Concavity in a coupling for the quantum dimer model on a graph of twelve sites and 15 bonds

The bonds ⟨ij⟩ are 1–2, 1–3, 2–4, 3–4, 3–5, 4–6, 4–7, 5–7, 6–8, 6–9, 7–9, 8–10, 8–11, 9–11, 11–12. The states are the coverings of all sites by disjoint bonds. Each way of re-pairing two dimers has amplitude −t, and adds v to the energy of the covering that allows it. Bound the lowest eigenvalue E(v) over the whole range given, and at its midpoint the ground-state mean O of dH/dv, which is the number of possible re-pairings.
  (a) t = 1; −1 ≤ v ≤ 1
  (b) t = 1; 1 ≤ v ≤ 3
  (c) t = 1; −3 ≤ v ≤ 3
  (d) t = 1; −4 ≤ v ≤ 2

Bounds are rounded outwards (lower ones down, upper ones up). Percentages come from the rounded numbers as printed.

(a) No off-diagonal element is positive, so by Perron–Frobenius some ground state is nonnegative and has every symmetry. The amplitudes are ψ₁ on [1–2 3–4 5–7 6–9 8–10 11–12], ψ₂ on [1–2 3–5 4–6 7–9 8–10 11–12], ψ₃ on [1–2 3–5 4–7 6–9 8–10 11–12], ψ₄ on [1–3 2–4 5–7 6–9 8–10 11–12]. On the amplitudes, H acts as
  (Hψ)₁ = 2vψ₁ − ψ₃ − ψ₄
  (Hψ)₂ = vψ₂ − ψ₃
  (Hψ)₃ = −ψ₁ − ψ₂ + 2vψ₃
  (Hψ)₄ = −ψ₁ + vψ₄

For any positive ψ, the lowest level is a weighted average of the entry-by-entry ratios Hψ/ψ, as the overlap of ψ with that nonnegative ground state shows. So the least ratio is a lower bound (Barta). Barta's bound at the two ends:
  at v = −1, ψ = (41, 17, 41, 17) gives Hψ = (−140, −58, −140, −58) and E ≥ −140/41 ≥ −3.42
  at v = 1, ψ = (1, 1, 1, 1) gives Hψ = (0, 0, 0, 0) and E ≥ 0
A minimum of linear functions is concave, so in between E lies above the chord through these bounds: E ≥ −1.71 + 1.71v.

The trial state (13, 8, 13, 8) gives
  E ≤ [−273 − 104 − 273 − 104 + (338 + 64 + 338 + 64)v]/(169 + 64 + 169 + 64) = (−754 + 804v)/466,
so −1.710 ≤ E(0) ≤ −1.61. The midpoint's ground state is a trial state at both ends, so E(midpoint ± s) ≤ E(midpoint) ± sO. Thus (1.61) ≤ O ≤ (−1.61 + 3.42), or 1.610 ≤ O ≤ 1.810. Numerically (uncertified) E(0) ≈ −1.618 and O ≈ 1.724, so the range is 12% of |O|.

(b) Now
  (Hψ)₁ = 2vψ₁ − ψ₃ − ψ₄
  (Hψ)₂ = vψ₂ − ψ₃
  (Hψ)₃ = −ψ₁ − ψ₂ + 2vψ₃
  (Hψ)₄ = −ψ₁ + vψ₄

Barta's bound at the two ends:
  at v = 1, ψ = (1, 1, 1, 1) gives Hψ = (0, 0, 0, 0) and E ≥ 0
  at v = 3, ψ = (17, 41, 17, 41) gives Hψ = (44, 106, 44, 106) and E ≥ 106/41 ≥ 2.58
The chord gives E ≥ −1.29 + 1.29v.

The trial state (8, 13, 8, 13) gives
  E ≤ [−168 − 104 − 168 − 104 + (128 + 169 + 128 + 169)v]/(64 + 169 + 64 + 169) = (−544 + 594v)/466,
so 1.290 ≤ E(2) ≤ 1.39. The ends then give (2.58 − 1.39) ≤ O ≤ (1.39), or 1.190 ≤ O ≤ 1.390. Numerically E(2) ≈ 1.382 and O ≈ 1.276, so the range is 16% of |O|.

(c) Now
  (Hψ)₁ = 2vψ₁ − ψ₃ − ψ₄
  (Hψ)₂ = vψ₂ − ψ₃
  (Hψ)₃ = −ψ₁ − ψ₂ + 2vψ₃
  (Hψ)₄ = −ψ₁ + vψ₄

Barta's bound at the two ends:
  at v = −3, ψ = (55, 13, 55, 13) gives Hψ = (−398, −94, −398, −94) and E ≥ −398/55 ≥ −7.24
  at v = 3, ψ = (17, 41, 17, 41) gives Hψ = (44, 106, 44, 106) and E ≥ 106/41 ≥ 2.58
The chord gives E ≥ −2.332 + 1.636v, with its left end kept and its slope rounded down.

The trial state (13, 8, 13, 8) gives
  E ≤ [−273 − 104 − 273 − 104 + (338 + 64 + 338 + 64)v]/(169 + 64 + 169 + 64) = (−754 + 804v)/466,
so −2.332 ≤ E(0) ≤ −1.61. The ends then give (2.58 + 1.61)/3 ≤ O ≤ (−1.61 + 7.24)/3, or 1.396 ≤ O ≤ 1.877. Numerically E(0) ≈ −1.618 and O ≈ 1.724, so the range is 28% of |O|.

(d) Now
  (Hψ)₁ = 2vψ₁ − ψ₃ − ψ₄
  (Hψ)₂ = vψ₂ − ψ₃
  (Hψ)₃ = −ψ₁ − ψ₂ + 2vψ₃
  (Hψ)₄ = −ψ₁ + vψ₄

Barta's bound at the two ends:
  at v = −4, ψ = (57, 11, 57, 11) gives Hψ = (−524, −101, −524, −101) and E ≥ −524/57 ≥ −9.20
  at v = 2, ψ = (34, 55, 34, 55) gives Hψ = (47, 76, 47, 76) and E ≥ 76/55 ≥ 1.38
The chord gives E ≥ −2.148 + 1.763v, with its left end kept and its slope rounded down.

The trial state (12, 5, 12, 5) gives
  E ≤ [−204 − 60 − 204 − 60 + (288 + 25 + 288 + 25)v]/(144 + 25 + 144 + 25) = (−528 + 626v)/338,
so −3.911 ≤ E(−1) ≤ −3.41. The ends then give (1.38 + 3.41)/3 ≤ O ≤ (−3.41 + 9.2)/3, or 1.596 ≤ O ≤ 1.930. Numerically E(−1) ≈ −3.414 and O ≈ 1.854, so the range is 18% of |O|.